Confining the equilibrium size of ¹Σg⁺ in two electrons on two charges 3/4

Two electrons move in the continuum around fixed point charges: X(1) and X(2) are a distance R apart. In atomic units Ĥ = h₁ + h₂ + 1/r₁₂ + C/R, with h = −∇²/2 − (3/4)/r_X(1) − (3/4)/r_X(2). Here C/R is the centres' exact repulsion, so C is 0.5625. The point group is D∞h, of whose rotations about the z axis only multiples of 45° are used to sort the states. E(R) is the lowest level in ¹Σg⁺ (totally symmetric). Where is its minimum?

Bounds are rounded outwards (lower ones down, upper ones up), and each chord's constant term comes from its rounded slope. Gaps and percentages come from the printed numbers, and the gaps are rounded up.

At each size, h is replaced by certified lower bounds on its levels, and 1/r₁₂ by the smaller (Q r₁₂ Q)⁻¹ on a set Q of orbital pairs. That is Bazley's lower bound on E, and it also gives a ρ below the next level. A normalized ψ of K correlated Gaussians gives the upper bound λ, with residual r = (Ĥ − λ)ψ. For a shift c that makes Ĥ + c positive, (Ĥ − E)(Ĥ − ρ)/(Ĥ + c) ≥ 0. This weighted form of Temple's inequality puts E within the gap μ(ρ + c)/(ρ − λ) of λ, for a certified μ ≥ ⟨r|(Ĥ + c)⁻¹|r⟩, rounded up far enough to cover the rounding of λ. An uncertified scan with a small basis locates the well and guides the choice of sizes. At R = 1.6, where ρ = −0.474 and c = 2.219:

K | λ | weighted gap
8 | −0.6591 | 0.00266·1.745/0.1851 ≤ 0.0251
16 | −0.66014 | 0.000408·1.745/0.18614 ≤ 0.00383
32 | −0.660299 | 3.39×10⁻⁵·1.745/0.186299 ≤ 0.000318
64 | −0.6603115 | 2.47×10⁻⁶·1.745/0.1863115 ≤ 0.0000232
128 | −0.66031238 | 1.88×10⁻⁷·1.745/0.18631238 ≤ 0.00000177

The well's lowest upper bound is U = −0.66031238, at R = 1.6. Other sizes, each with its own c, can do with fewer Gaussians where they lie well above that:

R | Bazley | ρ | K | λ | weighted gap | best lower bound L | seconds
0.7 | −0.4777 | −0.224 | 8 | −0.4597 | 0.00286·2.733/0.2357 ≤ 0.0332 | −0.4777 | 7.5
1.2 | −0.6538 | −0.436 | 32 | −0.641078 | 3.47×10⁻⁵·1.986/0.205078 ≤ 0.000337 | −0.641415 | 10
1.45 | −0.6729 | −0.465 | 64 | −0.6581951 | 2.25×10⁻⁶·1.818/0.1931951 ≤ 0.0000212 | −0.6582163 | 12
1.55 | −0.6744 | −0.472 | 64 | −0.6600764 | 2.36×10⁻⁶·1.756/0.1880764 ≤ 0.0000221 | −0.6600985 | 12
1.585 | −0.6739 | −0.474 | 128 | −0.66028504 | 1.46×10⁻⁷·1.742/0.18628504 ≤ 0.00000137 | −0.66028641 | 19
1.596 | −0.6738 | −0.474 | 128 | −0.66030855 | 1.88×10⁻⁷·1.744/0.18630855 ≤ 0.00000176 | −0.66031031 | 19
1.6 | −0.6737 | −0.474 | 128 | −0.66031238 | 1.88×10⁻⁷·1.745/0.18631238 ≤ 0.00000177 | −0.66031415 | 22
1.612 | −0.6736 | −0.475 | 128 | −0.66030913 | 2.78×10⁻⁷·1.727/0.18530913 ≤ 0.00000260 | −0.66031173 | 14
1.621 | −0.6735 | −0.474 | 128 | −0.66029260 | 1.95×10⁻⁷·1.729/0.18629260 ≤ 0.00000181 | −0.66029441 | 19
1.65 | −0.6732 | −0.476 | 128 | −0.66016065 | 2.04×10⁻⁷·1.714/0.18416065 ≤ 0.00000190 | −0.66016255 | 18
1.74 | −0.6722 | −0.477 | 64 | −0.6590739 | 2.82×10⁻⁶·1.67/0.1820739 ≤ 0.0000259 | −0.6590998 | 11
2 | −0.6631 | −0.479 | 32 | −0.651894 | 3.86×10⁻⁵·1.57/0.172894 ≤ 0.000351 | −0.652245 | 10
2.9 | −0.6212 | −0.459 | 16 | −0.61324 | 0.000524·1.358/0.15424 ≤ 0.00462 | −0.61786 | 8.4
5.5 | −0.5597 | −0.396 | 8 | −0.5573 | 0.00185·1.272/0.1613 ≤ 0.0146 | −0.5597 | 10
11 | −0.5572 | −0.375 | 8 | −0.55672 | 0.000421·1.304/0.18172 ≤ 0.00303 | −0.5572 | 6.6
23 | −0.5599 | −0.352 | 8 | −0.55963 | 0.000372·1.354/0.20763 ≤ 0.00243 | −0.5599 | 7.6

Scaling lengths by R turns R²Ĥ into a kinetic energy plus R times a fixed potential, so R²E is concave and lies above its chords. Between sizes a and b, R²(E − U) is therefore at least its own chord less |U|(R − a)(b − R). Give each size with L > U the reach w = R√((L − U)/|U|), rounded down. By Cauchy–Schwarz, E stays above U between two sizes whose reaches add up to more than the step between them:

R | L − U | w | w + next w, against the step
0.7 | 0.18261238 | 0.368 | 0.571 > 0.5
1.2 | 0.01889738 | 0.203 | 0.2846 > 0.25
1.45 | 0.00209608 | 0.0816 | 0.1094 > 0.1
1.55 | 0.00021388 | 0.0278 | 0.03774 > 0.035
1.585 | 0.00002597 | 0.00994 | 0.01276 > 0.011
1.596 | 0.00000207 | 0.00282 | —
1.6 | −0.00000177 | no reach | —
1.612 | 0.00000065 | 0.00159 | 0.01004 > 0.009
1.621 | 0.00001797 | 0.00845 | 0.03325 > 0.029
1.65 | 0.00014983 | 0.0248 | 0.0993 > 0.09
1.74 | 0.00121258 | 0.0745 | 0.2955 > 0.26
2 | 0.00806738 | 0.221 | 0.956 > 0.9
2.9 | 0.04245238 | 0.735 | 2.875 > 2.6
5.5 | 0.10061238 | 2.14 | 6.48 > 5.5
11 | 0.10311238 | 4.34 | 13.3 > 12
23 | 0.10041238 | 8.96 | —

For small R, uniting the centres and dropping the electrons' repulsion (1s², charge 3/2) gives E ≥ −2.25 + 0.5625/R, which is at least −0.38 up to R = 0.3. Its reach there is 0.195, and 0.563 > 0.4 joins it to R = 0.7. For large R, the lowest level of h is above −0.3139 at R = 23 and never falls on stretching (Lieb and Simon), so from there on E ≥ −0.6278 > U. Over all R, then, E is lowest between R = 1.596 and 1.612 (±0.50%). The chords there, rounded down to R²E ≥ 1.69009075 − 2.11280936R and 1.70224380 − 2.12040502R, keep E above −0.6603142 and −0.6603222, so that minimum is in [−0.6603222, −0.66031238]. E is at least −0.5572 at R = 11 and down to −0.55963 or less at 23, so a barrier separates the well from the latter size. Scaling a trial function of kinetic energy T from its own size a gives E(R) ≤ T(a/R)² + (λ − T)(a/R). That is weakest between R = 11 and 23, where T = 0.5621 and 0.5623, and keeps E below −0.488 all the way. So the barrier is between 0.10311238 and 0.1723222 high. The minimum is between 0.09781238 and 0.0978222 below separated centres with one 1s electron on a charge 3/4 and one 1s electron on another charge 3/4 (−9/32 − 9/32 = −0.5625), a depth known to ±0.0050%. Bazley's bounds alone first exceed U at R = 1.2 and 2.9, going outwards.